Cluster expansion of a lattice gas on the fcc lattice: how to share the energy among clusters

The infinite fcc lattice consists of the integer points (x, y, z) with x + y + z even, with metric R² = x² + y² + z². Each site has an occupation n = 0 or 1, and H = Σ V nᵢnⱼ + Σ W nᵢnⱼnₖ − Σ μ nᵢ, counting each pair once, with couplings labelled by symmetry class. W acts on every image of the equilateral triangle (0,0,0), (1,1,0), (1,0,1) (8 per site).

class | R² | example | pairs per site
1 | 2 | (0,0,0) to (1,1,0) | 6
3 | 6 | (0,0,0) to (2,1,1) | 12

Bound the ground-state energy per site, E₀, for (V₁, V₃, W, μ) = (5, −2, −1, 5), (4, −1, 1, 29) and (3, 2, −1, 19).

With spatial averages θ = ⟨n⟩, P = ⟨nᵢnⱼ⟩ and T = ⟨nᵢnⱼnₖ⟩, the energy per site is E = 6V₁P₁ + 12V₃P₃ + 8WT − μθ. If a cluster's energy ε averages to E over its symmetry images, then E₀ ≥ min ε. Equal shares divide each coefficient by the number of such terms in the cluster. Optimized shares, from a linear program, move weight between terms that are congruent under the lattice's symmetries. Consistent marginals also allow differences of congruent products that are not in H, which average to zero too. Every bound is checked exactly on all states. The clusters need not be nested, and a site's letter also stands for its value.

sites | cluster | terms in θ, P₁, P₃, T | states up to symmetry
7 | a (0,1,−1), b (1,2,−1), c (0,0,0), d (1,1,0), e (2,2,0), f (1,0,1), g (2,1,1) | 7, 12, 6, 6 | 26
8 | a (0,−1,−1), b (1,0,−1), c (1,−1,0), d (0,0,0), e (2,0,0), f (1,1,0), g (1,0,1), k (2,1,1) | 8, 18, 6, 14 | 46
10 | a (0,0,0), b (1,1,0), c (2,2,0), d (1,0,1), e (0,1,1), f (2,1,1), g (1,2,1), k (2,0,2), l (1,1,2), m (0,2,2) | 10, 24, 12, 20 | 90
13 | a (1,0,−1), b (0,1,−1), c (2,1,−1), d (1,2,−1), e (0,0,0), f (2,0,0), g (1,1,0), k (0,2,0), l (2,2,0), m (1,0,1), o (0,1,1), p (2,1,1), r (1,2,1) | 13, 36, 24, 32 | 288
14 | a (0,0,0), b (2,0,0), c (1,1,0), d (0,2,0), e (2,2,0), f (1,0,1), g (0,1,1), k (2,1,1), l (1,2,1), m (0,0,2), o (2,0,2), p (1,1,2), r (0,2,2), s (2,2,2) | 14, 36, 24, 32 | 554

The 7-site cluster can be checked by hand. The table below lists its states up to symmetry, with their sums of the terms in θ, P₁, P₃, T, and their energies.
For (5, −2, −1, 5), equal shares for (θ, P₁, P₃, T) are (−5/7, 5/2, −4, −4/3), which gives ε₁ ≥ −99/7. Adding (94/63)(a + b + c + e + f + g) − (188/21)d − (13/18)(ab + ac + be + cf + eg + fg) + (13/18)(ad + bd + cd + de + df + dg), which averages to 0, gives ε₁′ ≥ −29/3.
For (4, −1, 1, 29), equal shares are (−29/7, 2, −2, 4/3), which gives ε₂ ≥ −174/7. Adding (58/63)(ab + ac + be + cf + eg + fg) − (58/63)(ad + bd + cd + de + df + dg), which averages to 0, gives ε₂′ ≥ −58/3.
For (3, 2, −1, 19), equal shares are (−19/7, 3/2, 4, −4/3), which gives ε₃ ≥ −38/7. Adding (41/126)(a + b + c + e + f + g) − (41/21)d − (3/2)(ab + ac + be + cf + eg + fg) + (3/2)(ad + bd + cd + de + df + dg), which averages to 0, gives ε₃′ ≥ −43/9.

abcdefg | sums of its terms | 42ε₁ | 9ε₁′ | 21ε₂ | 63ε₂′ | 42ε₃ | 18ε₃′
0000000 | 0, 0, 0, 0 | 0 | 0 | 0 | 0 | 0 | 0
0000001 | 1, 0, 0, 0 | −30 | 7 | −87 | −261 | −114 | −43
0000011 | 2, 1, 0, 0 | 45 | 30 | −132 | −338 | −165 | −86
0000110 | 2, 0, 1, 0 | −228 | −22 | −216 | −648 | −60 | −14
0000111 | 3, 2, 1, 0 | −48 | 17 | −219 | −541 | −48 | −57
0001000 | 1, 0, 0, 0 | −30 | −87 | −87 | −261 | −114 | −84
0001001 | 2, 1, 0, 0 | 45 | −51 | −132 | −454 | −165 | −73
0001011 | 3, 3, 0, 1 | 169 | −11 | −107 | −379 | −209 | −86
0001110 | 3, 2, 1, 0 | −48 | −51 | −219 | −773 | −48 | 10
0001111 | 4, 5, 1, 2 | 125 | −7 | −124 | −430 | −85 | −27
0010100 | 2, 0, 0, 0 | −60 | 14 | −174 | −522 | −228 | −86
0010101 | 3, 1, 1, 0 | −153 | 1 | −261 | −725 | −111 | −57
0010111 | 4, 3, 2, 0 | −141 | 4 | −306 | −744 | 69 | −28
0011100 | 3, 2, 0, 0 | 120 | −15 | −177 | −647 | −216 | −62
0011101 | 4, 4, 1, 1 | 76 | −11 | −194 | −698 | −92 | −3
0011111 | 5, 7, 2, 3 | 81 | −3 | −141 | −481 | 39 | 32
0110001 | 3, 0, 3, 0 | −594 | −87 | −387 | −1161 | 162 | 87
0110011 | 4, 2, 3, 0 | −414 | −48 | −390 | −1054 | 174 | 44
0110110 | 4, 2, 2, 0 | −246 | −12 | −348 | −928 | 6 | −28
0110111 | 5, 4, 4, 0 | −402 | −45 | −435 | −1073 | 354 | 73
0111001 | 4, 3, 3, 0 | −309 | −87 | −348 | −1218 | 237 | 165
0111011 | 5, 6, 3, 2 | −136 | −43 | −253 | −875 | 200 | 128
0111110 | 5, 6, 2, 2 | 32 | −7 | −211 | −749 | 32 | 56
0111111 | 6, 9, 4, 4 | −131 | −35 | −200 | −658 | 331 | 163
1110111 | 6, 6, 6, 0 | −558 | −78 | −522 | −1218 | 702 | 174
1111111 | 7, 12, 6, 6 | −294 | −63 | −189 | −567 | 630 | 270

For (5, −2, −1, 5), take the full lattice. Its moments (θ, P₁, P₃, T) are (1, 1, 1, 1), so E₀ ≤ −7. The table gives a lowest state of each cluster under equal shares, and its lower bounds. Gaps, in brackets, are relative to the ordering energy (a uniformly random configuration’s energy minus this one’s), −2 + 7 = 5. Consistent marginals gain nothing over optimized shares on these clusters. An entry “same” repeats the bound to its left.

sites | lowest state | equal | optimized
7 | 0110001 | −99/7 (143%) | −29/3 (53%)
8 | 01110001 | −141/14 (61%) | −7
10 | 0111100101 | −79/10 (18%) | −7
13 | 1111110111111 | −138/13 (72%) | −7
14 | 11111111111111 | −7 | same

So E₀ = −7. On 7 sites equal shares pick 0110001, which, averaged over the cluster's symmetries, gives ⟨d⟩ = 0 but ⟨a⟩ = 1/2, although these are congruent.

For (4, −1, 1, 29), take vacancies only where 2x + z ≡ 0 mod 4 (4-site cell, D0₂₂ order). Its moments are (3/4, 1/2, 7/12, 1/4), so E₀ ≤ −59/4. Gaps, in brackets, are relative to the ordering energy, −21/2 + 59/4 = 17/4. Consistent marginals gain nothing over optimized shares on these clusters.

sites | lowest state | equal | optimized
7 | 1110111 | −174/7 (238%) | −58/3 (108%)
8 | 10111101 | −1507/84 (75%) | −59/4
10 | 1011111101 | −88/5 (67%) | −59/4
13 | 1111110111111 | −270/13 (142%) | −61/4 (12%)
14 | 11011011011011 | −407/21 (109%) | −59/4

So E₀ = −59/4. On 7 sites equal shares pick 1110111, which gives ⟨ad⟩ = 0 but ⟨ab⟩ = 1.

For (3, 2, −1, 19), take particles only at (0,0,0), with periods (2,0,0), (0,2,0), (0,0,2) (4-site cell, L1₂ order). Its moments are (1/4, 0, 0, 0), so E₀ ≤ −19/4. Gaps, in brackets, are relative to the ordering energy, 19/4.

sites | lowest state | equal | optimized | marginals
7 | 0010100 | −38/7 (14%) | −43/9 (0.58%) | same
8 | 01111110 | −191/28 (44%) | −19/4 | same
10 | 1010000101 | −38/5 (60%) | −19/4 | same
13 | 0000110110000 | −76/13 (23%) | −62/13 (0.40%) | −19/4
14 | 11011000011011 | −76/7 (129%) | −19/4 | same

So E₀ = −19/4. On 13 sites optimized shares still allow 0000000001111 (3/13), 0000001010011 (4/13) and 0000110110000 (6/13), which give ⟨adg⟩ = 0 but ⟨abc⟩ = 1/26.

The linear programs for the two largest clusters took 0.1 s on 13 sites and 0.2 s on 14 sites.